Enclosing the natural occupation numbers of triplet AsF

AsF has a bond of 1.76 Å, with z pointing from As to F. Ĥ is the Coulomb Hamiltonian of 12 electrons (30 more are frozen) in 8 orbitals: 8σ² 9σ² 4π⁴ 10σ² 5π² of Hartree–Fock (ROHF) in cc-pVTZ, and the virtual combination closest to the STO-3G space. Its rounded integrals define a finite-basis problem, not the continuum one. Energies are in mEh, with totals counted from E(ROHF) = −2333.717 Eh. The spin-averaged Fock levels are 8σ −1554 (91% on F), 9σ −780 (56% on As), 4π −639 (96% on F), 10σ −564 (58% on As), 5π −157 (96% on As) and 11σ 257 (78% on As). Percentages are uncertified weights of orbitals on atoms and, below, of vectors in excitations i → a of the ROHF determinant (only the largest are listed).

ψ is the lowest of 96 ³A₂ states (in C₂v), and n₁ ≥ … ≥ n₈ are the eigenvalues of its spin-summed one-electron density matrix. Given sharp floors L under its energy and β under the next level, bound them from the energies E and occupations of trial states φ: Ritz vectors in the Hartree–Fock determinant's Krylov spaces. Bounds are rounded outwards. Widths are taken from the printed bounds; other table entries, intermediate steps and diagnostics use unrounded values.

The margin (±) from Weyl's inequality is rounded up.

The second ³A₂ level (88% 4π → 5π), rounded down, is β = 302. A verified Cholesky factorization of Ĥ − β plus a rank-one term proves that only ψ lies below it (this step needs the whole matrix, and is not timed below). A converged Temple bound gives L ≈ −21.6532. By Eckart, the angle between φ and ψ has sin²θ ≤ (E − L)/(β − L). Half of any orbital's occupation is a probability, sin²α, and no measurement separates two states by more than their angle, so α moves by at most θ. By min–max this holds for each n_k.

Krylov 4 lies 0.59185 above L, so θ ≤ arcsin √(0.59185/323.653) ≈ 0.04278. Its n₈ = 0.0279 has α = 0.1184, so ψ's lies between 2 sin²(0.1184 − θ) and 2 sin²(0.1184 + θ), in [0.011, 0.052]. Its n₅ = 1.9780 has α = 1.4657, so ψ's lies between 2 sin²(1.4657 − θ) and 2 sin²(1.4657 + θ), in [1.956, 1.993]. Weyl's inequality with the trace distance gives only n₈ = 0.0279 ± 0.0856, which does not even prove it positive. The last column divides by the uncertified true n₈ = 0.0286.
φ | dimension | ms to find φ | E − L | θ ≤ | true θ (uncertified) | n₅ of φ | of ψ | n₈ of φ | of ψ | width/n₈
ROHF | 1 | <0.1 | 21.7 | 0.262 | 0.14 | 2 | [1.866, 2] | 0 | [0, 0.134] | 4.7
Krylov 2 | 2 | 0.4 | 4.33 | 0.116 | 0.073 | 1.9868 | [1.923, 2] | 0.0173 | [0, 0.087] | 3.0
Krylov 4 | 4 | 0.6 | 0.592 | 0.0428 | 0.032 | 1.9780 | [1.956, 1.993] | 0.0279 | [0.011, 0.052] | 1.4
Krylov 6 | 6 | 0.9 | 0.104 | 0.0179 | 0.015 | 1.9766 | [1.968, 1.984] | 0.0290 | [0.021, 0.039] | 0.63
Krylov 8 | 8 | 1 | 0.0224 | 0.00833 | 0.0063 | 1.9768 | [1.9731, 1.9803] | 0.0287 | [0.0249, 0.0329] | 0.28
Krylov 12 | 12 | 1 | 0.000320 | 0.000995 | 0.00066 | 1.9769 | [1.97648, 1.97734] | 0.0287 | [0.02818, 0.02913] | 0.033

With Krylov 12's θ ≤ 0.000995:
occupation | φ's natural orbital | in φ | α | in ψ
n₁ | 93% 8σ | 1.99985 | 1.56226 | [1.999818, 1.999887]
n₂, n₃ | 100% 4π | 1.99668 | 1.53004 | [1.99651, 1.99684]
n₄ | 85% 9σ | 1.99507 | 1.52114 | [1.99487, 1.99527]
n₅ | 83% 10σ | 1.97691 | 1.46315 | [1.97648, 1.97734]
n₆, n₇ | 100% 5π | 1.00307 | 0.78693 | [1.0010, 1.0051]
n₈ | 100% 11σ | 0.02865 | 0.11998 | [0.02818, 0.02913]

Between 0.02 and 1.98, a common rule for choosing active orbitals, lie n₅ to n₈, and provably no others. Lowering L by 0.1 would widen n₈ to [0.020, 0.038], by 1 to [0.008, 0.061] and by 10 to [0, 0.168].

Varying As–F, with new orbitals, Krylov 12 gives:
As–F | E − L | β − L | θ ≤ | n₅ of φ | of ψ | n₈ of φ | of ψ
1.50 Å | 5.18×10⁻⁵ | 430 | 0.000348 | 1.9877 (10σ) | [1.98756, 1.98779] | 0.0166 (11σ) | [0.01648, 0.01674]
1.76 Å | 0.000320 | 324 | 0.000995 | 1.9769 (10σ) | [1.97648, 1.97734] | 0.0287 (11σ) | [0.02818, 0.02913]
2.10 Å | 0.00141 | 228 | 0.00249 | 1.9527 (10σ) | [1.9512, 1.9543] | 0.0541 (11σ) | [0.0525, 0.0558]
2.40 Å | 0.00707 | 167 | 0.00651 | 1.9230 (10σ) | [1.917, 1.928] | 0.0849 (11σ) | [0.079, 0.091]
2.80 Å | 0.0427 | 107 | 0.0200 | 1.8621 (10σ) | [1.841, 1.882] | 0.1464 (11σ) | [0.126, 0.168]

So n₈ rises at each step from 1.50 Å to 2.80 Å.